Certified bond orders and charges of a six-site cluster with 13 bonds in the Hubbard model

The six sites have one orbital each, and the 13 bonds are 1–2–3–4–5–6, 1–3, 1–4, 1–5, 1–6, 2–4, 2–6, 3–5 and 4–6. The Hamiltonian is H = −t Σ hᵢⱼ + U Σ nᵢ↑nᵢ↓, where hᵢⱼ = Σσ (c†ᵢσ cⱼσ + h.c.) hops along a bond. Here t = 1 and U = 4, so energies are in units of t.

Consider the lowest state of this finite lattice model with four electrons and total spin S = Sᶻ = 0, or the equal mixture if there are several. We bound its expectation values of 10 local operators X, such as h₁₄, n₂, n₁↑n₁↓ and S₂·S₃. A bond's order is ⟨hᵢⱼ⟩/2.

Bounds are rounded outwards (lower ones down, upper ones up, after a tiny safety margin that can shift even round values). Ratios and percentages come from the printed numbers.

The one-electron levels are −4.372, 0 (twice), 1, 1.372 and 2, so four free electrons leave an open shell, with two in the two orbitals at 0. A numerical eigenvector of spin 0 over 225 determinants shows that the lowest singlet has ⟨H⟩ ≤ −7.4253, against −7.1148 for the best determinant found, a correlation energy of 0.3105. So that singlet's ⟨X⟩ lies between the least and greatest values over all moments that obey its ceiling on ⟨H⟩, make ⟨A†B⟩ a positive semidefinite matrix, and have ⟨A†Z⟩ = 0 for Z = Σnᵢ − 4 and the total Sᶻ and S⁺. They are also invariant under spin rotations and the 16 permutations of the sites that preserve H. A and B run over 1, cᵢσ, nᵢ, nᵢ↑nᵢ↓, cᵢ↑cᵢ↓ and the spins Sᵢ and the families below, together with adjoints, spin-rotated images and i ↔ j.

level | added | moments | ⟨H⟩ ≥ | room under the ceiling | room/correlation energy | seconds for all X
1 | nᵢ↓cᵢ↑ on the 6 sites | 38 | −8.0893 | 0.6640 | 214% | 0.6
2 | Sᶻᵢcⱼ↑ + S⁻ᵢcⱼ↓ on the 13 bonds; Sᶻᵢcₖ↑ + S⁻ᵢcₖ↓ on the 2 pairs i, k two bonds apart | 91 | −7.4614 | 0.0361 | 12% | 1.1
3 | c†ᵢσ cⱼσ′ and cᵢσ cⱼσ′ on the 13 bonds; c†ⱼ↓cᵢ↑cᵢ↓ on the 13 bonds; nᵢcⱼ↑ on the 13 bonds | 224 | −7.4259 | 0.0006 | 0.19% | 4.9
4 | stationarity conditions, ⟨[H, A†B]⟩ = 0, true of any eigenstate, for A and B of the form cᵢ↑ or nᵢ↓cᵢ↑ | 224 | −7.4258 | 0.0005 | 0.16% | 4.8

Each end of each interval on ⟨X⟩ has its own verified certificate.

X | level 1 | level 2 | level 3 | level 4 | symmetry-averaged trial state
h₁₂ | [0.48, 0.71] | [0.659, 0.693] | [0.6780, 0.6819] | [0.6797, 0.6805] | 0.6800
h₁₄ | [−0.06, 1.28] | [0.76, 0.98] | [0.8572, 0.8824] | [0.8689, 0.8708] | 0.8698
h₂₃ | [0.34, 0.79] | [0.461, 0.564] | [0.5033, 0.5163] | [0.5092, 0.5106] | 0.5097
h₁₄ − h₂₃ | [−0.73, 0.86] | [0.21, 0.51] | [0.3418, 0.3783] | [0.3588, 0.3606] | 0.3601
n₁ | [0.24, 0.82] | [0.396, 0.499] | [0.4387, 0.4517] | [0.4449, 0.4459] | 0.4452
n₂ | [0.59, 0.88] | [0.750, 0.802] | [0.7741, 0.7807] | [0.7770, 0.7776] | 0.7774
n₁↑n₁↓ | [−0.001, 0.110] | [0.016, 0.042] | [0.0268, 0.0302] | [0.0284, 0.0287] | 0.0285
n₂↑n₂↓ | [0.003, 0.069] | [0.031, 0.055] | [0.0419, 0.0450] | [0.0432, 0.0439] | 0.0435
S₁·S₂ | [−0.28, 0.01] | [−0.064, −0.043] | [−0.0519, −0.0504] | [−0.0513, −0.0509] | −0.0511
S₂·S₃ | [−0.62, 0.14] | [−0.280, −0.239] | [−0.2622, −0.2578] | [−0.2603, −0.2595] | −0.2599

Level 2 proves that ⟨h₁₄⟩ > ⟨h₂₃⟩. Subtracting level 4's intervals of h₁₄ and h₂₃ would give [0.3583, 0.3616], 1.83 times as wide as bounding the difference itself.

A worse trial state raises the ceiling. At level 3 the interval for h₂₃ then grows like this:

ceiling raised by | room | interval | width/√room
0 | 0.0006 | [0.5033, 0.5163] | 0.53
0.0006 | 0.0012 | [0.5004, 0.5191] | 0.54
0.002 | 0.0026 | [0.4959, 0.5236] | 0.54
0.009 | 0.0096 | [0.4831, 0.5363] | 0.54

From the first row to the third, the width goes as the room to the power 0.52, near the ½ expected if the least energy at fixed ⟨X⟩ is quadratic in ⟨X⟩.